Which operators carry a lower bound: 6 electrons in 5 orbitals of formyl chloride

Formyl chloride (CHClO, SMILES O=CCl). Bond lengths in Å: O–C 1.18; C–H 1.10. We keep 6 electrons in 5 atom-centred combinations of RHF/6-31G orbitals, and freeze the other 26. They are 1 = sp(O), 2 = sp(C→H), 3 = s(H), 4 = p(O), 5 = p(C).

Let a_p and b_p remove an up and a down electron from orbital p, and E_pq = a_p†a_q + b_p†b_q. Then H = Σ h_pq E_pq + ½ Σ (pq|rs) (E_pq E_rs − δ_qr E_ps) is defined by these rounded integrals, with h_pq = h_qp and (pq|rs) = (qp|rs) = (rs|pq). Any others are set to zero. That can drop small repulsion integrals, apart from their mean field, which we add to h. With that and the rounding, this H is only a model of the active space. Energies are in millihartree.
h11 = −3389, h22 = −2646, h33 = −1986, h44 = −3081, h55 = −2442, h12 = 36, h13 = −12, h23 = −415, h45 = −146
(11|11) = 887, (11|22) = 311, (11|33) = 230, (11|44) = 753, (11|55) = 324, (22|22) = 836, (22|33) = 499, (22|44) = 347, (22|55) = 631, (33|33) = 793, (33|44) = 248, (33|55) = 376, (44|44) = 818, (44|55) = 369, (55|55) = 631
(12|12) = 4, (13|13) = 3, (14|14) = 116, (15|15) = 3, (23|23) = 13, (25|25) = 81, (35|35) = 4, (45|45) = 5
(11|12) = 4, (11|13) = 7, (11|23) = −12, (11|45) = −16, (22|13) = −6, (22|23) = 8, (22|45) = −10, (33|13) = −10, (33|23) = 25, (33|45) = −4, (44|13) = 3, (44|23) = −12, (44|45) = −9, (55|13) = −6, (55|23) = −7, (55|45) = −3
(12|13) = −2, (14|15) = −9, (14|24) = −4, (14|25) = 7, (14|35) = 2, (15|25) = −8, (24|25) = −6, (25|35) = 4

E₀ is the lowest energy of this finite-basis H for 6 electrons with total spin 0. ⟨H⟩ is linear in the moments γ_pq = ⟨E_pq⟩ and Γ(pq|rs) = ⟨E_pq E_rs⟩ − δ_qr γ_ps, the spin-free one- and two-electron reduced density matrices (RDMs). As H is real, we can take the state to be real, with γ_pq = γ_qp and Γ(pq|rs) = Γ(rs|pq) = Γ(qp|sr). Minimizing ⟨H⟩ over all values of the moments that meet a chosen set of necessary conditions is a semidefinite program, and gives a lower bound (the variational 2-RDM method, or bootstrap).

Our operators are the excitations E_pq, the triplet excitations M_pq = √6 b_p†a_q, the singlet pairs S_pq = b_q a_p + b_p a_q, the triplet pairs T_pq = √6 a_q a_p, the hole pairs S† and T†, and c_p = √2 a_p and c†. The square roots only clear fractions. Averaging a state over all directions of its spin leaves γ and Γ unchanged, so we always do so, for trial states too. Then γ and Γ determine the averages of our operators' products. Normal ordering gives
⟨E_pq†E_rs⟩ = δ_pr γ_qs + Γ(qp|rs)
⟨M_pq†M_rs⟩ = 3δ_pr γ_qs − Γ(qp|rs) − 2Γ(qs|rp)
⟨S_pq†S_rs⟩ = Γ(pr|qs) + Γ(ps|qr)
⟨T_pq†T_rs⟩ = Γ(pr|qs) − Γ(ps|qr)
For holes, add 2δ_pq w_rs + 2δ_rs w_pq − δ_ps w_rq − δ_rq w_ps to each Γ(pq|rs), where w = δ − γ.

The N-representability conditions that we impose are:
- Sum rules, two for the number of electrons and one for the total spin: R = Σ γ_pp − 6, R_pq = Σ_r Γ(pq|rr) − 5γ_pq and V_pq = Σ_r Γ(pr|rq) + γ_pq are zero.
- Box bounds: 0 ≤ γ_pp ≤ 2, 0 ≤ Γ(pp|qq) ≤ 4, and any other γ is within ±1 and Γ within ±2.
- ⟨A†A⟩ ≥ 0 for each single operator A above.
- The square O†O has ⟨O†O⟩ ≥ 0 for every real combination O of the operators in a chosen basis, so that their moment matrix ⟨A†B⟩ is positive semidefinite. It has a block for each type of operator, and the constant 1 counts as type E. Complete blocks give the P (S, T), Q (S†, T†) and G (E, M) conditions.

This H is small enough to diagonalize, so we do that first. To make a trial state, we take the main kets of the exact lowest state, and optimize and round their amplitudes. This trial state, which we don't normalize, gives an upper bound. In its kets, pq creates the singlet pair a_p†b_q† + a_q†b_p†, and pp creates a_p†b_p†.
ψ = 100|11 23 45⟩ + 97|11 22 45⟩ + 95|11 22 44⟩ + 87|11 23 44⟩ + 67|11 33 45⟩ + 56|11 33 44⟩ + 45|11 23 55⟩ + 42|11 22 55⟩ + 33|11 33 55⟩ + 7|11 25 34⟩ − 6|11 44 55⟩ + 6|13 22 44⟩ + 5|13 22 45⟩ − 4|12 33 44⟩ − 4|12 33 45⟩ − 4|22 44 55⟩ − 4|23 44 55⟩ − 3|33 44 55⟩ + 2|13 22 55⟩
Its energy is U ≈ −11506.113, and its correlation energy, counted from the determinant of its most occupied natural orbitals, is 52. The orbitals hold 2.00, 1.17, 0.84, 1.21 and 0.80 electrons, each rounded separately. By the gap we mean U minus the lower bound, and by a gain or loss a rise or fall of the lower bound. We also use E₀ to judge our progress and decide when to stop.

We start with all 111 operators in the basis. The bound is then −11508.559, and the gap is 2.446. Adding the T1 and T2 conditions as well, ⟨O†O + OO†⟩ ≥ 0 for every cubic O, would leave 0.382. The question is which of our operators the bound needs, if we let the gap grow to a limit of about 23. Choices are made before rounding, and ties or very near ties are broken arbitrarily. Gains, losses and computed bounds follow from the rounded gaps, so a very small gain or loss shows as zero. Moments, matrix entries, weights and other diagnostics are each rounded from unrounded values, so they can disagree in the last digits, or show as zero when small. Numbers are computed in floating point unless they are called proved. Proved bounds are rounded outwards, and the windows between them come from the printed numbers, as do percentages. By the minimizer we mean the optimal moments, taken near their analytic centre if they aren't unique.

Leaving aside the smallest blocks:
block | operators | gap without it | gap with no other block
E | 26 | 23.05 | 70.4
M | 25 | 5.71 | 74.7
S | 15 | 3.26 | 592
S† | 15 | 6.38 | 400
T | 10 | 2.446 | 1368
T† | 10 | 2.590 | 1361

The dual solution is a certificate: it writes ⟨H⟩ as the bound plus nonnegative terms, such as weighted squares. A term's slack is its value in ψ, so the slacks add up to the gap and show where the bound, or ψ, falls short. In a tight certificate, an operator's square can therefore have a large weight only if the operator nearly annihilates ψ. A certificate's split into squares isn't unique, so squares that we quote in different places can come from different splits.

These are some of the certificate's main squares:
weight | operator | slack
359 | E33 + 0.43 E23 − 0.29 E32 − 0.98 + … | 0.32
144 | E22 + 0.49 E55 − 0.49 E23 − 1.13 + … | 0.09
117 | S23† + 0.76 S22† + 0.48 S33† − 0.09 S13† + … | 0.07
97 | M33 + 0.86 M44 + 0.77 M22 − 0.65 M45 + … | 0.28
39 | E52 + 0.88 E14 − 0.77 E34 + 0.65 E43 + … | 0.82
26 | S55† + 0.9 S45† + 0.54 S22† − 0.38 S12† + … | 0.09
24 | M22 + 0.76 M32 + 0.56 M54 + 0.48 M44 + … | 0.05
The operator E22 − 1.2 E23 takes an electron from the antibonding combination of sp(C→H) and s(H), φ2 − 1.2φ3 (where φ_p is orbital p), which holds only 0.020 electrons. So its square averages to only 0.061 in ψ, against 1.8 for E22 alone.
The operator S23† + 0.8 S33† puts an electron into the bonding combination of sp(C→H) and s(H), φ2 + 0.8φ3, which already holds 1.98 electrons. So its square averages to only 0.040 in ψ, against 1.1 for S23† alone.
The sum M22 + M33 is √6 times the spin-lowering operator of sp(C→H) and s(H) together, whose spins largely cancel: its square averages to 0.020 in ψ, against 1.7 for M33 alone.

Losses from leaving out sum rules instead: the R_pp → 0.000; the other R_pq → 0.000; the spin rules → 0.076; all but R → 0.287.

We first remove the whole of blocks T, c and c†, which leaves a gap of 2.446. We then try removing each operator in turn, and drop E11, E21, E35, E42, E51, M11, M13, M14, M15, M24, M25, M31, M34, M35, M41, M42, M43, M51, M52, M53, S12, S13, S14, S15, S24, S25, S34, S35 and T35†, which add little. That leaves a gap of 2.552. From here we remove one operator at a time. Removing an operator is like adding an infinite ε to its diagonal entry in the moment matrix. As ε grows, the bound falls at the rate Z, the operator's diagonal entry in the certificate's Gram matrix. But Z shrinks as other operators take over, at first over the range r = −Z/(dZ/dε). So Zr is a rough guide to the loss. It is usually too low, and far too low if the others can't take over fully. One extra solve gives Z and r for every operator, from the interior-point solver's Hessian on the central path at a barrier weight of gap/200. The first time, we try every removal by solving again. After that we try the four with the least Zr, five at random, and those that lost least when last tried. We take the one that loses least, and the tables show it with a random sample of the others that we tried.

Next we remove these, with the gap after each: E12 → 2.581; S11 → 2.618; T25† → 2.661.

With 59 operators left, the gap is 2.661. We try 11 removals, and show 7.
operator | Z | r | Zr | loss
M33 | 90 | 0.0029 | 0.26 | 0.188
M55 | 41 | 0.0020 | 0.082 | 0.120
S44† | 80 | 0.0064 | 0.51 | 6.58
T12† | 6.4 | 0.0040 | 0.026 | 0.107
T13† | 6.1 | 0.0040 | 0.024 | 0.147
T24† | 0.52 | 0.053 | 0.028 | 0.095
T34† | 0.94 | 0.16 | 0.15 | 0.199
We remove T24†, which puts a triplet pair into sp(C→H) and p(O).
The new minimizer has Γ(14|42) = 0.026 (0.031 in ψ; coefficient −8 in ⟨H⟩, counting every term with this moment) and γ12 = −0.0485 (−0.0469 in ψ; coefficient 72 in ⟨H⟩). For A = T14†, B = T24† and C = T34†,
⟨A†A⟩ = 6 − 3γ11 − 3γ44 + Γ(11|44) − Γ(14|41) = 0.0032
⟨A†B⟩ = −3γ12 + Γ(12|44) − Γ(14|42) = 0.0633, ⟨B†B⟩ = 6 − 3γ22 − 3γ44 + Γ(22|44) − Γ(24|42) = 0.975
⟨A†C⟩ = −3γ13 + Γ(13|44) − Γ(14|43) = −0.067, ⟨B†C⟩ = −3γ23 + Γ(23|44) − Γ(24|43) = −1.146, ⟨C†C⟩ = 6 − 3γ33 − 3γ44 + Γ(33|44) − Γ(34|43) = 1.40
So O = A − 0.2B − 0.1C has ⟨O†O⟩ = −0.0016, against 0.0017 in ψ.

Next we remove T12†, which leaves a gap of 2.798.

With 57 operators left, the gap is 2.798. We try 10 removals, and show 7.
operator | Z | r | Zr | loss
E14 | 10 | 0.0023 | 0.023 | 0.79
E44 | 40 | 0.0021 | 0.084 | 0.128
E53 | 15 | 0.013 | 0.20 | 0.25
S44 | 2.0 | 0.0093 | 0.019 | 0.106
S22† | 78 | 0.0051 | 0.40 | 1.85
T13† | 4.1 | 0.0043 | 0.018 | 0.078
T34† | 1.0 | 0.57 | 0.57 | 0.23
We remove T13†, which puts a triplet pair into sp(O) and s(H).
The new minimizer has Γ(14|35) = −0.017 (0.001 in ψ; coefficient 4 in ⟨H⟩). For A = T45† and B = T13†,
⟨A†A⟩ = 6 − 3γ44 − 3γ55 + Γ(44|55) − Γ(45|54) = 0.000
⟨A†B⟩ = Γ(14|35) − Γ(15|34) = −0.011, ⟨B†B⟩ = 6 − 3γ11 − 3γ33 + Γ(11|33) − Γ(13|31) = 0.003
So O = A + 0.9B has ⟨O†O⟩ = −0.017, against 0.0045 in ψ.

With 56 operators left, the gap is 2.876. We try 12 removals, and show 7.
operator | Z | r | Zr | loss
E13 | 20 | 0.0012 | 0.024 | 0.22
E33 | 313 | 0.0022 | 0.69 | 0.45
E44 | 39 | 0.0021 | 0.082 | 0.13
S22 | 8.8 | 0.013 | 0.11 | 0.28
S33 | 16 | 0.0034 | 0.054 | 0.24
S44 | 2.0 | 0.0094 | 0.019 | 0.099
S13† | 68 | 0.0010 | 0.068 | 0.39
We remove S44, which takes a singlet pair from p(O).
The new minimizer has Γ(34|35) = 0.021 (0.008 in ψ; coefficient 0 in ⟨H⟩) and Γ(34|34) = −0.010 (−0.004 in ψ; coefficient 0 in ⟨H⟩). For A = S33, B = S44, C = S45 and D = S23,
⟨A†A⟩ = 2Γ(33|33) = 0.520
⟨A†B⟩ = 2Γ(34|34) = −0.019, ⟨B†B⟩ = 2Γ(44|44) = 1.096
⟨A†C⟩ = 2Γ(34|35) = 0.043, ⟨B†C⟩ = 2Γ(44|45) = 1.196, ⟨C†C⟩ = Γ(44|55) + Γ(45|54) = 1.317
⟨A†D⟩ = 2Γ(23|33) = 0.772, ⟨B†D⟩ = 2Γ(24|34) = −0.008, ⟨C†D⟩ = Γ(24|35) + Γ(25|34) = 0.017, ⟨D†D⟩ = Γ(22|33) + Γ(23|32) = 1.15
So O = A + 0.8B − 0.8C − 0.6D has ⟨O†O⟩ = −0.054, against 0.016 in ψ.

Next we remove T15†, which leaves a gap of 3.12.

With 54 operators left, the gap is 3.12. We try 12 removals, and show 5.
operator | Z | r | Zr | loss
E13 | 56 | 0.0012 | 0.067 | 0.15
E14 | 34 | 0.0028 | 0.10 | 1.06
E15 | 27 | 0.0018 | 0.049 | 0.06
E44 | 36 | 0.0020 | 0.072 | 0.09
M33 | 82 | 0.0030 | 0.25 | 0.30
We remove E15, which moves an electron from p(C) to sp(O). That makes M33 matter more: its loss rises from 0.30 to 0.52.
The new minimizer has Γ(15|42) = 0.031 (0.018 in ψ; coefficient 0 in ⟨H⟩) and Γ(15|52) = 0.028 (0.016 in ψ; coefficient −16 in ⟨H⟩). For A = E15, B = E34, C = E24 and D = E25,
⟨A†A⟩ = γ55 + Γ(15|51) = 0.004
⟨A†B⟩ = Γ(15|43) = −0.019, ⟨B†B⟩ = γ44 + Γ(34|43) = 0.664
⟨A†C⟩ = Γ(15|42) = 0.031, ⟨B†C⟩ = Γ(24|43) = −0.589, ⟨C†C⟩ = γ44 + Γ(24|42) = 0.543
⟨A†D⟩ = Γ(15|52) = 0.028, ⟨B†D⟩ = Γ(25|43) = −0.424, ⟨C†D⟩ = γ45 + Γ(24|52) = 0.362, ⟨D†D⟩ = γ55 + Γ(25|52) = 0.293
So O = A − 0.7B − 0.5C − 0.5D has ⟨O†O⟩ = −0.022, against 0.010 in ψ.

With 53 operators left, the gap is 3.18. We try 14 removals, and show 6.
operator | Z | r | Zr | loss
E13 | 25 | 0.0011 | 0.028 | 0.13
E31 | 0.34 | 0.52 | 0.18 | 0.35
M22 | 112 | 0.0062 | 0.69 | 0.44
S33 | 20 | 0.0042 | 0.084 | 0.23
S14† | 255 | 0.0026 | 0.66 | 0.42
S44† | 90 | 0.011 | 1.0 | 8.59
We remove E13, which moves an electron from s(H) to sp(O).
The new minimizer has Γ(13|44) = 0.093 (0.072 in ψ; coefficient 6 in ⟨H⟩). For A = E13, B = E44, C = E45 and D = 1,
⟨A†A⟩ = γ33 + Γ(13|31) = 0.0072
⟨A†B⟩ = Γ(13|44) = 0.0934, ⟨B†B⟩ = γ44 + Γ(44|44) = 1.756
⟨A†C⟩ = Γ(13|54) = 0.047, ⟨B†C⟩ = γ45 + Γ(44|45) = 1.495, ⟨C†C⟩ = γ55 + Γ(45|54) = 1.450
⟨A†D⟩ = γ13 = 0.065, ⟨B†D⟩ = γ44 = 1.207, ⟨C†D⟩ = γ45 = 0.896, ⟨D†D⟩ = 1
So O = A − 0.46B + 0.3C + 0.2D has ⟨O†O⟩ = −0.010, against 0.0084 in ψ.

With 52 operators left, the gap is 3.31. We try 15 removals, and show 9.
operator | Z | r | Zr | loss
E24 | 14 | 0.024 | 0.34 | 0.54
E25 | 3.8 | 0.026 | 0.10 | 0.25
E32 | 37 | 0.029 | 1.1 | 0.85
E53 | 20 | 0.029 | 0.58 | 9.91
M55 | 45 | 0.0055 | 0.25 | 0.56
S22 | 9.3 | 0.014 | 0.13 | 0.20
S33† | 38 | 0.0063 | 0.24 | 6.96
T14† | 250 | 0.0082 | 2.1 | 1.93
T34† | 0.54 | 2.3 | 1.2 | 1.93
We remove S22, which takes a singlet pair from sp(C→H). That makes the constant matter more: its loss rises from 0.42 to 0.70.
The new minimizer has Γ(25|25) = −0.024 (−0.011 in ψ; coefficient 81 in ⟨H⟩) and Γ(24|25) = 0.027 (0.012 in ψ; coefficient −12 in ⟨H⟩). For A = S55, B = S22, C = S23 and D = S45,
⟨A†A⟩ = 2Γ(55|55) = 0.279
⟨A†B⟩ = 2Γ(25|25) = −0.048, ⟨B†B⟩ = 2Γ(22|22) = 1.179
⟨A†C⟩ = 2Γ(25|35) = −0.027, ⟨B†C⟩ = 2Γ(22|23) = 1.162, ⟨C†C⟩ = Γ(22|33) + Γ(23|32) = 1.152
⟨A†D⟩ = 2Γ(45|55) = 0.597, ⟨B†D⟩ = 2Γ(24|25) = 0.054, ⟨C†D⟩ = Γ(24|35) + Γ(25|34) = 0.025, ⟨D†D⟩ = Γ(44|55) + Γ(45|54) = 1.31
So O = A + 0.8B − 0.8C − 0.5D has ⟨O†O⟩ = −0.043, against 0.0089 in ψ.

Next we remove E25, which leaves a gap of 3.65.

With 50 operators left, the gap is 3.65. We try 12 removals, and show 7.
operator | Z | r | Zr | loss
E31 | 0.44 | 0.72 | 0.32 | 0.51
E33 | 339 | 0.0042 | 1.4 | 0.88
E55 | 36 | 0.0048 | 0.17 | 0.33
S23 | 10 | 0.011 | 0.11 | 1.57
S45 | 0.81 | 0.074 | 0.060 | 0.61
T23† | 13 | 0.0085 | 0.11 | 3.00
T45† | 61 | 0.0030 | 0.18 | 3.00
We remove E55, which counts the electrons in p(C).

With 49 operators left, the gap is 3.98. We try 15 removals, and show 8.
operator | Z | r | Zr | loss
E24 | 23 | 0.073 | 1.7 | 3.84
E31 | 0.48 | 0.69 | 0.33 | 0.42
E44 | 67 | 0.0060 | 0.40 | 16.74
M23 | 39 | 0.014 | 0.55 | 3.30
M44 | 57 | 0.0083 | 0.47 | 0.75
M55 | 30 | 0.015 | 0.45 | 2.65
S45 | 0.91 | 0.080 | 0.073 | 0.67
S55 | 4.6 | 0.019 | 0.087 | 4.04
We remove E31, which moves an electron from sp(O) to s(H). That makes E22 matter more: its loss rises from 1.77 to 2.36.
The new minimizer has Γ(22|22) = 0.590 (0.597 in ψ) and Γ(33|33) = 0.260 (0.267 in ψ). For A = E22, B = E33, C = E31 and D = 1,
⟨A†A⟩ = γ22 + Γ(22|22) = 1.7554
⟨A†B⟩ = Γ(22|33) = 0.5780, ⟨B†B⟩ = γ33 + Γ(33|33) = 1.0974
⟨A†C⟩ = Γ(13|22) = 0.112, ⟨B†C⟩ = γ13 + Γ(13|33) = 0.111, ⟨C†C⟩ = γ11 + Γ(13|31) = 1.16
⟨A†D⟩ = γ22 = 1.16514, ⟨B†D⟩ = γ33 = 0.83692, ⟨C†D⟩ = γ13 = 0.076, ⟨D†D⟩ = 1
So O = A + B − 0.06C − 2D has ⟨O†O⟩ = −0.0038, against 0.0018 in ψ.

With 48 operators left, the gap is 4.40. We try 22 removals, and show 7.
operator | Z | r | Zr | loss
1 | 292 | 0.0012 | 0.35 | 0.37
E33 | 235 | 0.0029 | 0.68 | 0.52
M21 | 0.67 | 2.0 | 1.3 | 1.40
M22 | 138 | 0.026 | 3.6 | 1.70
M54 | 25 | 0.033 | 0.83 | 1.83
S14† | 265 | 0.0041 | 1.1 | 1.80
S33† | 40 | 0.0087 | 0.35 | 11.02
We remove the constant. That makes E44 matter more: its loss rises from 16.59 to 23.75.
The new minimizer has Γ(22|22) = 0.5873 (0.597 in ψ), Γ(33|33) = 0.2595 (0.267 in ψ), γ22 = 1.1640, γ33 = 0.8367 and Γ(22|33) = 0.5753. For O = E22 + E33 − 2,
⟨O†O⟩ = [γ22 + Γ(22|22)] + [γ33 + Γ(33|33)] + 4 + 2Γ(22|33) − 4γ22 − 4γ33 = 1.7513 + 1.0962 + 4.0000 + 1.1506 − 4.6560 − 3.3468 = −0.0047, against 0.0042 in ψ.

With 47 operators left, the gap is 4.77. We try 12 removals, and show 7.
operator | Z | r | Zr | loss
E45 | 13 | 0.058 | 0.75 | 2.22
M32 | 30 | 0.020 | 0.60 | 5.24
M55 | 31 | 0.025 | 0.78 | 3.40
S45 | 0.46 | 0.080 | 0.037 | 0.35
S55 | 2.3 | 0.019 | 0.044 | 3.57
S45† | 48 | 0.020 | 1.0 | 39.5
T23† | 40 | 0.0039 | 0.16 | 4.12
We remove S45, which takes a singlet pair from p(O) and p(C).
The new minimizer has Γ(34|35) = 0.035 (0.008 in ψ; coefficient 0 in ⟨H⟩) and Γ(35|35) = −0.017 (−0.007 in ψ; coefficient 4 in ⟨H⟩). For A = S33, B = S55, C = S23 and D = S45,
⟨A†A⟩ = 2Γ(33|33) = 0.520
⟨A†B⟩ = 2Γ(35|35) = −0.035, ⟨B†B⟩ = 2Γ(55|55) = 0.286
⟨A†C⟩ = 2Γ(23|33) = 0.772, ⟨B†C⟩ = 2Γ(25|35) = −0.019, ⟨C†C⟩ = Γ(22|33) + Γ(23|32) = 1.15
⟨A†D⟩ = 2Γ(34|35) = 0.070, ⟨B†D⟩ = 2Γ(45|55) = 0.602, ⟨C†D⟩ = Γ(24|35) + Γ(25|34) = −0.01, ⟨D†D⟩ = Γ(44|55) + Γ(45|54) = 1.32
So O = A + B − 0.6C − 0.5D has ⟨O†O⟩ = −0.10, against 0.014 in ψ.

With 46 operators left, the gap is 5.12. We try 15 removals, and show 6.
operator | Z | r | Zr | loss
E14 | 48 | 0.010 | 0.48 | 36.2
E33 | 39 | 0.020 | 0.78 | 0.81
E52 | 55 | 0.10 | 5.5 | 35.1
M44 | 40 | 0.0085 | 0.34 | 0.68
S23 | 44 | 0.13 | 5.7 | 9.23
S35† | 17 | 0.040 | 0.68 | 2.00
We remove M44, which flips the spin in p(O).

Next we remove E33, which leaves a gap of 6.90.

With 44 operators left, the gap is 6.90. We try 12 removals, and show 6.
operator | Z | r | Zr | loss
M22 | 21 | 0.0092 | 0.19 | 0.64
M54 | 20 | 0.092 | 1.8 | 12.63
S13† | 126 | 0.046 | 5.8 | 87.3
S22† | 48 | 0.013 | 0.62 | 167.3
S23† | 182 | 0.039 | 7.1 | 87.9
T14† | 217 | 0.018 | 3.9 | 1.97
We remove M22, which flips the spin in sp(C→H). That makes M55 matter more: its loss rises from 9.58 to 20.90.

With 43 operators left, the gap is 7.54. We try 13 removals, and show 8.
operator | Z | r | Zr | loss
E41 | 0.25 | 2.1 | 0.53 | 7.99
E44 | 60 | 0.24 | 14 | 27.3
S33 | 121 | 0.17 | 21 | 74.8
S14† | 353 | 0.021 | 7.4 | 62.0
S34† | 38 | 0.14 | 5.3 | 8.56
S35† | 19 | 0.034 | 0.65 | 5.05
T14† | 222 | 0.014 | 3.1 | 1.93
T45† | 20 | 0.043 | 0.86 | 7.34
We remove T14†, which puts a triplet pair into sp(O) and p(O).

Next we remove T34†, which leaves a gap of 9.47.

With 41 operators left, the gap is 9.47. We try 16 removals, and show 8.
operator | Z | r | Zr | loss
E24 | 21 | 0.14 | 2.9 | 10.02
E45 | 5.2 | 0.62 | 3.2 | 6.88
E54 | 3.7 | 1.0 | 3.7 | 5.17
M23 | 52 | 0.070 | 3.6 | 10.11
M33 | 20 | 0.061 | 1.2 | 1.86
M45 | 37 | 0.24 | 8.9 | 10.57
S35† | 20 | 0.033 | 0.66 | 6.15
S55† | 45 | 0.20 | 9.0 | 208.5
We remove M33, which flips the spin in s(H). That makes S23† matter more: its loss rises from 223.5 to 335.

Next we remove M21, which leaves a gap of 14.61.

With 39 operators left, the gap is 14.61. We try 12 removals, and show 8.
operator | Z | r | Zr | loss
E14 | 6.1 | 0.088 | 0.54 | 51.7
E54 | 3.1 | 0.81 | 2.5 | 4.87
S55 | 0.77 | 1.2 | 0.92 | 6.11
S34† | 56 | 0.33 | 18 | 49.6
S35† | 54 | 0.38 | 21 | 33.0
S44† | 114 | 2.0 | 228 | 77.0
S45† | 45 | 1.6 | 72 | 58.4
T23† | 19 | 0.10 | 1.9 | 6.61
We remove E54, which moves an electron from p(O) to p(C).

With 38 operators left, the gap is 19.48. We try 10 removals, and show 6.
operator | Z | r | Zr | loss
E23 | 49 | 0.35 | 17 | 31.2
E43 | 17 | 0.35 | 6.0 | 8.50
E45 | 0.77 | 0.17 | 0.13 | 2.23
M55 | 48 | 1.5 | 72 | 57.3
S55 | 0.80 | 1.1 | 0.88 | 6.78
T23† | 33 | 0.039 | 1.3 | 6.77
We remove E45, which moves an electron from p(C) to p(O).

Every removal that we try now would take the gap past our limit, so we stop. A check of all the removals shows that the cheapest, of E32, would raise it to 24.39. We end with these 37 operators, for which the bound is −11527.82 and the gap is 21.71:
Complete blocks: S†
Block E: E14, E22, E23, E24, E32, E34, E41, E43, E44, E52, E53
Block M: M12, M23, M32, M45, M54, M55
Block S: S23, S33, S55
Block T†: T23†, T45†

Losses don't add. Two operators that can stand in for each other lose more together than the sum, and two that need each other lose less. We try a random 40 of the 446 pairs that share an orbital or a block. These are the three that lose most relative to the sum, the two that lose least, and three more at random:
A | B | without A | without B | without both
E24 | E32 | 30.2 | 2.68 | 46.6
E34 | E53 | 14.4 | 19.8 | 31.7
E41 | E53 | 8.8 | 19.8 | 21.0
M45 | S15† | 23.5 | 43.9 | 126.7
M54 | S34† | 24.9 | 54.9 | 141.5
S11† | S13† | 182.1 | 204.4 | 290
S13† | S24† | 204.4 | 92.5 | 222.8
S25† | S44† | 40.9 | 73.9 | 122.5

For a proof in whole numbers, we take the conditions that we chose, and leave out operators or split blocks wherever that loses little. We then search for whole numbers near their sum-of-squares certificate for 4⟨H⟩, by lattice reduction and simulated annealing, having found nothing good enough for 2⟨H⟩. Each Gram matrix Z below is given by its lower triangle. It is positive semidefinite, since in Gaussian elimination every pivot is positive, and so Σ Z_AB ⟨A†B⟩ ≥ 0.

E24: 139
E53: 114 114
E52: −118 −91 109
E34: 110 90 −94 89
E43: −38 0 52 −30 79
E14: −16 8 28 −18 39 69
E41: 16 8 −17 11 −18 0 7
Pivots: 139, 21, 7.2, 1.9, 3.7, 10, 0.47

E22: 380
E23: −284 214
E44: −170 125 79
E32: 48 −35 −23 7
Pivots: 380, 1.7, 0.54, 0.03

M12: 387
M23: −34 203
M55: 32 −68 191
M45: −45 −29 158 148
M32: 0 135 −27 −7 93
M54: 0 59 −126 −106 29 86
Pivots: 387, 200, 167, 0.93, 0.14, 0.31

S33: 447
S23: −295 195
S55: 30 −20 3
Pivots: 447, 0.31, 0.86

S11†: 987
S12†: −56 883
S23†: −4 26 825
S13†: 52 208 −64 656
S44†: 116 −16 19 −25 501
S33†: 3 0 581 18 15 436
S55†: 3 −16 28 0 −154 −26 242
S22†: 4 −64 370 −51 0 233 81 218
S45†: −18 0 −10 0 78 −45 138 47 155
Pivots: 987, 880, 824, 597, 486, 19, 81, 1.7, 0.34

S14†: 1523
S25†: 0 275
S34†: 62 0 225
S35†: 0 133 88 126
S24†: −64 64 106 52 90
S15†: 52 −32 0 26 −45 87
Pivots: 1523, 275, 222, 27, 1.5, 15

T23†: 199
T45†: −104 142
Pivots: 199, 88

Single squares, with |O|² = O†O: 65|T15†|² + 956|T14†|²
Sum rules: −3113 R + 15 R11 + 128 R12 − 100 R13 + 1120 R22 − 512 R23 + 249 R33 + 518 R44 − 208 R45 + 1129 R55 − 215 V11 + 128 V12 − 52 V13 − 265 V22 − 432 V23 − 429 V33 + 36 V44 − 176 V45 + 205 V55
Subtract the averages of all these from 4⟨H⟩. For example, these coefficients of 4⟨H⟩ split as follows:
γ23: −3320 = −750 (E) − 4698 (S†) + 2128 (sum rules)
γ45: −1168 = −756 (M) − 1272 (S†) + 864 (sum rules) − 4 (remainder)
Γ(11|23): −96 = 416 (S†) − 512 (sum rules)
Γ(11|45): −128 = 104 (S†) − 208 (sum rules) − 24 (remainder)
Γ(14|41): 464 = 76 (E) + 1523 (S†) − 956 (single squares) − 179 (sum rules)
Γ(14|51): −72 = 104 (S†) − 176 (sum rules)
Γ(22|45): −80 = 128 (S†) − 208 (sum rules)
Γ(23|33): 200 = −1180 (S) + 2324 (S†) − 944 (sum rules)
Γ(23|44): −96 = 204 (E) + 212 (S†) − 512 (sum rules)
Γ(25|52): 324 = 109 (E) + 275 (S†) − 60 (sum rules)
The remainder is −46076 − 4γ45 − 24Γ(11|45) + Γ(22|22) + Γ(44|44) + 11Γ(55|55), which by the box bounds is at least −46128.
So E₀ ≥ −46128/4. The computed bound was −11527.82, so this shorter proof gives up 4.18.

With the trial state, we have proved −11532.00 ≤ E₀ ≤ −11506.11, a window of 25.89, or 50% of ψ's correlation energy. Our earlier diagonalization gave E₀ ≈ −11506.49, so the lower bound is off by 25.51 and the upper by 0.38.